Moment hierarchy for the mixed-spin (1/2, 1) Heisenberg model on the pendant-spin tungsten carbide net, J = (1, 0.5)

Spins 1/2 (A sites) and 1 (B sites) sit on the infinite tungsten carbide net with one extra site hanging from every site. Its 3D cell has four sites (A1, A2, B1, B2), and A2(−1,0,0) is A2 shifted by (−1,0,0) cells. Each cell's eight bonds form two symmetry classes:
class 1, J₁ = 1: A1–A2, A1–A2(−1,0,0), A1–A2(0,1,0), A1–A2(0,0,1), A1–A2(−1,0,1), A1–A2(0,1,1) (making a connected net)
class 2, J₂ = 0.5: A1–B1, A2–B2 (to the pendant sites, making dimers)
H = Σ J Sᵢ·Sⱼ counts each bond once, with ħ = 1. Bound the ground-state energy per site, e.

Bounds and proved ranges are rounded outwards (lower ends down, upper ends up). Gaps and percentages come from the printed numbers.

Let c₁, c₂ be the means of ⟨S·S⟩ over each class. Then e = 1.5 c₁ + 0.25 c₂. Squares give a first bound. Their four-spin terms cancel by S×S = iS, and an unbonded pair is given its extreme S·S.
Let S be A1's spin, and L₁ the sum over A2, A2(−1,0,0), A2(0,1,0), A2(0,0,1), A2(−1,0,1), A2(0,1,1) and L₂ the spin of B1. For U = −5S − 0.5 L₁ − 0.5 L₂ + iS×(L₁ + L₂) and V = 2.5 + S·(L₁ + L₂),
  0 ≤ U†·U + V² = 25 + 18S·L₁ + 18S·L₂ + L₁² + 2L₁·L₂ + L₂².
On average S·L₁ = 6c₁, S·L₂ = c₂, L₁² ≤ 12, L₁·L₂ ≤ 3 and L₂² = 2, so 108c₁ + 18c₂ ≥ −45.
Multiplying by 1/72 gives e ≥ −0.6250.

Any state bounds e from above. These repeat a unit along the given cell vectors, perhaps with commuting or disjoint gates on top, so that interval arithmetic can evaluate them on the infinite lattice.
optimized unit | repeated by | e ≤
four unentangled spins | (1,0,0) (0,1,0) (0,0,1) | −0.5 + 10⁻⁶
four spins with 8 commuting gates exp(−iθSᶻSᶻ), one a bond, in local axes | (1,0,0) (0,1,0) (0,0,1) | −0.5751
one 13-site and three 1-site clusters | (2,2,0) (1,0,1) (0,1,1) | −0.5402
one 13-site and three 1-site clusters joined by two 4-site gates | (1,2,0) (1,0,1) (1,0,−1) | −0.5605

The matrix ⟨P†Q⟩ over any list of operators is positive semidefinite in every state. A ground state averaged over symmetries keeps its energy, so entries can be equated under translations and 24 point operations, and many vanish or coincide by spin symmetries and time reversal. Optimizing over the remaining entries, or moments, is a semidefinite program, whose dual certificate is verified in interval arithmetic. Lists are centred on A1 and B1, with 1 included, and reach is the sum of an operator's sites' distances from the centre, in bonds. For example, with A1, A2, B1 as sites 0 to 2, the matrix's real part, summed over components, includes
P \ Q | S₀ | S₁ | S₂ | iS₀×S₁ | iS₀×S₂
S₀ | 3/4 | c₁ | c₂ | −c₁ | −c₂
S₁ | c₁ | 3/4 | ⟨S₁·S₂⟩ | c₁ | 0
S₂ | c₂ | ⟨S₁·S₂⟩ | 2 | 0 | c₂
iS₀×S₁ | −c₁ | c₁ | 0 | 3/8 − (1/2)c₁ | (1/2)⟨S₁·S₂⟩
iS₀×S₂ | −c₂ | 0 | c₂ | (1/2)⟨S₁·S₂⟩ | 1 − (1/2)c₂

rung | operators added (how many at each centre) | moments | e ≥ | relative gap to −0.5751 | uncertified c₁, c₂ | seconds
1 | Sᵢ to reach 1 (8+2) | 6 | −1.4312 | 149% | −0.75, −1.22 | <0.1
2 | Sᵢ to reach 3 (96+34) | 91 | −1.4312 | 149% | −0.75, −1.22 | <0.1
3 | Sᵢ·Sⱼ on bonds to reach 5 (153+43) | 284 | −0.8912 | 55% | −0.47, −0.76 | 0.5
4 | Sᵢ×Sⱼ on bonds to reach 3 (43+7) | 375 | −0.6135 | 6.7% | −0.30, −0.63 | 0.9
5 | rank-2 SᵢSⱼ on bonds to reach 3 (43+7) | 375 | −0.6135 | 6.7% | −0.30, −0.63 | 0.8
6 | products of spins two steps apart to reach 2 (141+18) | 1014 | −0.5921 | 3.0% | −0.29, −0.61 | 4
7 | three-spin products to reach 2 (84+0) | 1195 | −0.5918 | 2.9% | −0.29, −0.61 | 5
8 | Sᵢ to reach 4 (212+96); Sᵢ·Sⱼ on bonds to reach 7 (357+153); Sᵢ×Sⱼ on bonds to reach 5 (153+43); rank-2 SᵢSⱼ on bonds to reach 5 (153+43) | 3445 | −0.5894 | 2.5% | −0.29, −0.61 | 48
Rank 2 is the symmetric traceless part of the tensor product, and pairs two steps apart get all three products. Three-spin products live on connected triples, as Sᵢ(Sⱼ·Sₖ) and Sᵢ·(Sⱼ×Sₖ). The levels of a three-arm star require 2c₁ + c₂ ≥ −1.5, but rungs 1, 2 and 3 have −2.72, −2.72 and −1.70. Rung 4 has −1.23.

Starting from rung 7's −0.5918, each group of operators is either dropped or extended by one shell, and the extensions' gains were used to choose rung 8:
operators | e ≥ if dropped | next reach (how many) | moments | e ≥ if extended
Sᵢ | −0.6022 | 4 (212+96) | 1964 | −0.5903
Sᵢ·Sⱼ on bonds | −0.5920 | 7 (357+153) | 1907 | −0.5918
Sᵢ×Sⱼ on bonds | −0.5958 | 5 (153+43) | 1964 | −0.5904
rank-2 SᵢSⱼ on bonds | −0.5918 | 5 (153+43) | 1964 | −0.5918
products of spins two steps apart | −0.6014 | not run | – | –
three-spin products | −0.5921 | 3 (228+24) | 1545 | −0.5912
Dropping Sᵢ costs most, 0.0104 or 62% of that rung's gap. Adding Sᵢ·Sⱼ on bonds gained 0.54 at first, but only 0.0002 of that is lost by dropping them now.

Rung 8 raises the −0.6250 worked out above to −0.5894, with a separate certificate that isn't printed. So −0.5894 ≤ e ≤ −0.5751, which is 0.0751 to 0.0894 below the unentangled state's −0.5. Quantum Monte Carlo on 864 sites at temperature 1/20 gives an uncertified −0.5796 ± 0.0001, 69% of the way from the lower bound to the upper. Minimizing and maximizing a mean under rung 7 and e ≤ −0.5751 bounds it too.
symmetry-averaged mean | rung 8, uncertified | best trial state | proved range
c₁ | −0.292 | −0.283 | −0.308 to −0.259
c₂ | −0.606 | −0.602 | −0.747 to −0.456
S·S on A1–A1(1,0,0) (2 steps) | 0.216 | not run | 0.161 to 0.246
S·S on A1–A1(0,0,1) (2 steps) | 0.222 | not run | ≥ 0.155
S·S on A1–A2(1,1,0) (3 steps) | −0.209 | not run | −0.273 to −0.114
S·S on A1–B1(1,0,0) (3 steps) | −0.462 | not run | −0.573 to −0.308
S·S on A1–B2(1,1,0) (4 steps) | 0.459 | not run | not run

At other values of J₂, rung 7 and a state with commuting gates, its repeating unit and angles chosen afresh for each row, give these bounds, beside the rung's uncertified means:
J₂ | e ≥ | e ≤ | relative gap | c₁ | c₂ | S·S on A1–A1(1,0,0)
−0.1 | −0.4843 | −0.4652 | 4.1% | −0.31 | 0.43 | 0.22
0.1 | −0.4840 | −0.4659 | 3.9% | −0.31 | −0.44 | 0.22
0.3 | −0.5339 | −0.5177 | 3.1% | −0.30 | −0.54 | 0.22
0.7 | −0.6559 | −0.6378 | 2.8% | −0.28 | −0.67 | 0.21
0.9 | −0.7252 | −0.7052 | 2.8% | −0.27 | −0.72 | 0.20
1.3 | −0.8773 | −0.8522 | 2.9% | −0.24 | −0.80 | 0.18